Relaxation rate of a facilitated spin chain with a softened constraint

In equilibrium the sites of an infinite chain independently hold 0 or 1, with probabilities 1/3 and 2/3. Site i is redrawn at rate 1 if at least one of the sets {i − 1}, {i − 2, i + 1} and {i + 1, i + 2} holds only 1's, and at rate 1/20 otherwise. Bound the generator's gap Δ.

All bounds are rounded outwards (lower ones down, upper ones up). The percentage width comes from the printed bounds, as does the percentage after “at least”, which is rounded down.

Minus the generator is H = Σhᵢ, where hᵢ = g(1 − average over site i), and the rate g depends on the context, which is written with a dot for that site. Comparison with independent sites gives Δ ≥ 1/20.

On 2 free sites (in parentheses) between fixed ones, the nonzero blocks of H are
00(00,01,10,11)00 (and 1 more with this spectrum): [[4,−2,−2,0], [−1,3,0,−2], [−1,0,41,−40], [0,−1,−20,21]]/60, characteristic polynomial x(20x − 1)(1200x² − 1320x + 101), eigenvalues 0, 1/20, (33 − √786)/60, (33 + √786)/60
00(00,01,10,11)10 (and 3 more with this spectrum): [[4,−2,−2,0], [−1,41,0,−40], [−1,0,41,−40], [0,−20,−20,40]]/60, characteristic polynomial x(60x − 41)(60x² − 85x + 6), eigenvalues 0, 0.0745, 41/60, 1.34
00(00,01,10,11)11 (and 5 more with this spectrum): [[42,−40,−2,0], [−20,60,0,−40], [−1,0,41,−40], [0,−20,−20,40]]/60, characteristic polynomial x(x − 1)(60x² − 123x + 44), eigenvalues 0, 0.462, 1, 1.59
01(00,01,10,11)10 (and 3 more with this spectrum): [[4,−2,−2,0], [−1,3,0,−2], [−1,0,3,−2], [0,−1,−1,2]]/3, eigenvalues 0, 1 (×2), 2

On 3 free sites, the slowest blocks of H are
00(000,001,010,011,100,101,110,111)00 (and 1 more with this spectrum): [[6,−2,−2,0,−2,0,0,0], [−1,5,0,−2,0,−2,0,0], [−1,0,43,−40,0,0,−2,0], [0,−1,−20,61,0,0,0,−40], [−1,0,0,0,43,−2,−40,0], [0,−1,0,0,−1,42,0,−40], [0,0,−1,0,−20,0,61,−40], [0,0,0,−20,0,−20,−20,60]]/60, eigenvalues 0, 0.0743, 0.115, (52 − √843)/60, 0.528, …
10(000,001,010,011,100,101,110,111)00 (and 1 more with this spectrum): [[6,−2,−2,0,−2,0,0,0], [−1,5,0,−2,0,−2,0,0], [−1,0,81,−40,0,0,−40,0], [0,−1,−20,61,0,0,0,−40], [−1,0,0,0,43,−2,−40,0], [0,−1,0,0,−1,42,0,−40], [0,0,−20,0,−20,0,80,−40], [0,0,0,−20,0,−20,−20,60]]/60, eigenvalues 0, 0.0745, 0.115, 0.507, 41/60, …

Upper bounds. A test function Σₓe^(ikx)uₓ gives Δ ≤ f/S, its Dirichlet form over its variance, per site. Below, [w] is 1 where the string w occurs and 0 elsewhere. For u = [0000] at k = 0, f sums probability × rate × |change|² over one direction of each move that contributes: 000(1→0)000 2/2187 × 1/60 × 16; 000(1→0)001 4/2187 × 1/60 × 9; 000(1→0)01 4/729 × 1/60 × 4; 000(1→0)10 4/729 × 1/60 × 1; 000(1→0)11 8/729 × 1/3 × 1; 100(1→0)000 4/2187 × 1/60 × 9; 100(1→0)001 8/2187 × 1/60 × 4; 100(1→0)01 8/729 × 1/60 × 1; 10(1→0)000 4/729 × 1/60 × 4; 10(1→0)001 8/729 × 1/60 × 1; 1(1→0)000 4/243 × 1/3 × 1. S is the Fourier sum of the covariances at all distances, and both come from unrounded values. The best few distinct bounds from each length of string, with k the best multiple of π/2 or π/3 for each u:
u | mean | covariance at distance 0, 1, … | k | S | f | Δ ≤
[0] | 1/3 | 2/9 | 0 | 2/9 | 1411/7290 | 0.871
[00] | 1/9 | 8/81, 2/81 | 0 | 4/27 | 359/3645 | 359/540
[01] | 2/9 | 14/81, −4/81 | π | 22/81 | 2017/7290 | 1.02
[000] | 1/27 | 26/729, 8/729, 2/729 | 0 | 46/729 | 77/2430 | 231/460
[101] | 4/27 | 92/729, −16/729, 8/729 | π | 140/729 | 122/729 | 61/70
[0000] | 1/81 | 80/6561, 26/6561, 8/6561, 2/6561 | 0 | 152/6561 | 373/32805 | 373/760
[00000] | 1/243 | 242/59049, 80/59049, 26/59049, 8/59049, … | 0 | 158/19683 | 0.004063 | 0.507
[000000] | 1/729 | 0.00137, 0.000455, 80/531441, 26/531441, … | 0 | 1444/531441 | 3841/2657205 | 0.532
Optimizing u on 2, 3, 7, 9 sites (2, 4, 64, 256 parameters, 0.4 s) gives Δ ≤ 0.6641, 0.467, 0.360, 0.355 at k = 0.

Lower bounds. Let εₘ be the least nonzero level of m consecutive terms with the worst fixed boundary. Terms more than 2 apart commute, so their products are ≥ 0, and ‖h‖ ≤ 1. Squaring the block and adding its translates, as Knabe did, then gives Δ ≥ (mεₘ − 2²)/(m − 2), which no length below makes positive. More flexibly, a semidefinite program makes Σᵢⱼhᵢhⱼ/(m − |i − j|) − γΣhᵢ/m + Y⊗1 − 1⊗Y ≥ 0 on the block, where Y acts on the excited states of m − 1 terms, within each class of strings that they connect. Over all translates Y cancels and only distant products are missing, so H² ≥ γH and Δ ≥ γ.
m | largest matrix | εₘ ≥ | that boundary | unknowns in Y | γ | seconds
3 | 8 | 0.0742 | 00…00 | 96 | 0.147 | 0.06
4 | 16 | 0.1011 | 00…00 | 448 | 0.218 | 0.1
5 | 32 | 0.1289 | 00…00 | 1920 | 0.274 | 2
6 | 64 | 0.1561 | 00…00 | 7936 | 0.312 | 76
7 | 128 | 0.1802 | 00…00 | – | not run | 0.1
8 | 256 | 0.1942 | 00…00 | – | not run | 0.5

What mattered at m = 5. Each version of that inequality is limited by a worst block state (uncertified), whose products at distance 0, 1, … add up to about the best γ, in units of its energy. With Y = 0 it has 50, 26, 17, 6, 1% of its energy on successive terms, whereas Y forces equal shares.
version | % of its energy in the leading contexts | products by distance | γ
Y = 0 | 00·11: 58, 00·00: 10, 00·01: 9, 01·11: 6, the rest: 17 | 0.7748, −0.3012, −0.4926, 0.0217, 0.0031 | 0.00576
no products beyond distance 2 | 00·00: 90, 01·00: 4, 11·00: 2, 00·11: 2, the rest: 2 | 0.135, −0.027, 0.048 | 0.156
full | 00·00: 51, 11·00: 18, 00·11: 14, 01·00: 7, the rest: 10 | 0.448, −0.284, 0.012, 0.054, 0.045 | 0.274

So 0.312 ≤ Δ ≤ 0.355, a width of 12% of the upper bound. The level ε₈ ≤ 0.1943, with 26, 27, 20, 13, 7, 4, 3, <1% of its energy on successive terms (averaged over its degenerate states), lies at least 37% below Δ: the ends put it inside the bulk gap.